Hydrogen in a spherical cavity with a screening cloud: local-energy bounds

In atomic units, H = −½∇² − 1/r + 0.3 − 0.004r² acts in the 3D continuum region r < 5, with ψ = 0 at r = 5. The terms after the first two are the potential of a uniform cloud of charge −1 that fills the ball. Bound E, the lowest level with ℓ = 2, from both sides. Levels are counted within that sector.

Bounds, including intermediate ones, are rounded outwards (lower ones down, upper ones up). Gaps and shortfalls come from the printed numbers.

The terms 0.3 − 0.004r² are at least 0.2. Removing the wall at r = 5 lowers every level, to the Coulomb level n = 2 + 1 = 3, so E ≥ −1²/(2·3²) + 0.2 ≥ 0.1444. A share 0.29 of the kinetic energy holds −1/r above its level n = 3, −(1/18)/0.29. The other 0.71 sees the empty cavity, whose lowest level exceeds 0.6643, so E ≥ 0.71·0.6643 − (1/18)/0.29 + 0.2 ≥ 0.4800. The tangent 1/r ≤ (51/32)/r² + 8/51 turns the empty cavity's Bessel order 5/2 into 7/4. That function's first positive zero exceeds 4.816, so E ≥ 4.816²/50 − 8/51 + 0.2 ≥ 0.5070.

Put r = 5x and write the radial function as r² f(x). On 0 < x < 1,
  Hf = [−x f″ − 6f′ − (10 − 15x + 5x³)f]/(50x).
The boundary condition is f(1) = 0. If f > 0 inside, E lies between the extremes of the local energy e = Hf/f (Barta). For e to stay finite, f needs f′(0) = −(5/3)f(0) (the cusp) and f″(1) = −6f′(1).

For f = a₀ + a₁x + a₂x² + a₃x³ that means 5a₀ + 3a₁ = 0, a₀ + a₁ + a₂ + a₃ = 0 and 3a₁ + 7a₂ + 12a₃ = 0, so f = 15 − 25x + 9x² + x³ = (1 − x)(15 − 10x − x²). Then e = (349 − 140x − 90x² + 50x³ + 5x⁴)/(750 − 500x − 50x²), which is least at x = 0 and greatest at x = 1, so 349/750 ≤ E ≤ 0.87.

Degree 5 allows:
  f = (1 − x)(24 − 16x − 11x² + 9x³ − x⁴) = 24 − 40x + 5x² + 20x³ − 10x⁴ + x⁵,
  f′ = −40 + 10x + 60x² − 40x³ + 5x⁴,
  f″ = 10 + 120x − 120x² + 20x³,
  50x·Hf = 690x − 1130x² + 115x³ + 550x⁴ − 185x⁵ − 85x⁶ + 50x⁷ − 5x⁸,
  e = (138 − 88x − 65x² + 45x³ + 8x⁴ − 9x⁵ + x⁶)/(240 − 160x − 110x² + 90x³ − 10x⁴).
Expand both polynomials in x^j(1 − x)^(6 − j):
j | numerator | denominator | ratio
0 | 138 | 240 | 0.5750
1 | 740 | 1280 | 0.5781
2 | 1565 | 2690 | 0.5818
3 | 1665 | 2850 | 0.5842
4 | 943 | 1600 | 0.5894
5 | 270 | 450 | 0.6000
6 | 30 | 50 | 0.6000
The denominators are positive, so f has no other zero and e is a weighted mean of the ratios. Rows 0 and 5 prove 0.5750 ≤ E ≤ 0.6000.

Degree 6 does better:
  f = (1 − x)(54 − 36x − 27x² + 22x³ − x⁴ − x⁵) = 54 − 90x + 9x² + 49x³ − 23x⁴ + x⁶,
  f′ = −90 + 18x + 147x² − 92x³ + 6x⁵,
  f″ = 18 + 294x − 276x² + 30x⁴,
  50x·Hf = 1584x − 2616x² + 203x³ + 1415x⁴ − 456x⁵ − 255x⁶ + 130x⁷ − 5x⁹,
  e = (1584 − 1032x − 829x² + 586x³ + 130x⁴ − 125x⁵ + 5x⁶ + 5x⁷)/(2700 − 1800x − 1350x² + 1100x³ − 50x⁴ − 50x⁵).
Expand both polynomials in x^j(1 − x)^(7 − j):
j | numerator | denominator | ratio
0 | 1584 | 2700 | 0.58667
1 | 10056 | 17100 | 0.58807
2 | 26243 | 44550 | 0.58907
3 | 36401 | 61850 | 0.58854
4 | 28984 | 49350 | 0.58732
5 | 13275 | 22600 | 0.58739
6 | 3240 | 5500 | 0.58909
7 | 324 | 550 | 0.58909
Rows 0 and 6, rounded outwards, prove 0.58666 ≤ E ≤ 0.58910.

The next level in the sector is Δ ≈ 0.915 higher. Polynomials fitted to flatten e about a numerical solution's energy, checked exactly, give:
degree | lower | upper | gap/Δ | seconds
5 | 0.5869 | 0.5894 | 0.0027 | 0.007
7 | 0.58806 | 0.58822 | 1.7e-4 | 0.01
9 | 0.5881359 | 0.5881379 | 2.2e-6 | 0.02
11 | 0.588136849 | 0.588136861 | 1.3e-8 | 0.02

At E ≈ 0.58814 the eigenfunction's series begins 1 − 1.67x + 0.161x² + 0.933x³ − 0.463x⁴ − 0.00969x⁵, and f/54 begins 1 − 1.67x + 0.167x² + 0.907x³ − 0.426x⁴. The printed f of degree 6 has ⟨r⟩ ≈ 3.131, against 3.131 for the eigenfunction (both uncertified). Its bounds are 0.0027 Δ apart, while its mean energy is only 1.1e-8 Δ above E (from unrounded values). The comparison bounds fall short of the best upper bound by 0.48 Δ (free atom), 0.12 Δ (shared kinetic energy) and 0.089 Δ (inverse-square tangent).

The sector's lowest level of H + g/r is concave in g, with slope ⟨1/r⟩. Local-energy bounds put it above 0.62216 at g = 0.1, above 0.55390 at g = −0.1 and below 0.58814 at g = 0. The two chords give 0.3402 ≤ ⟨1/r⟩ ≤ 0.3424.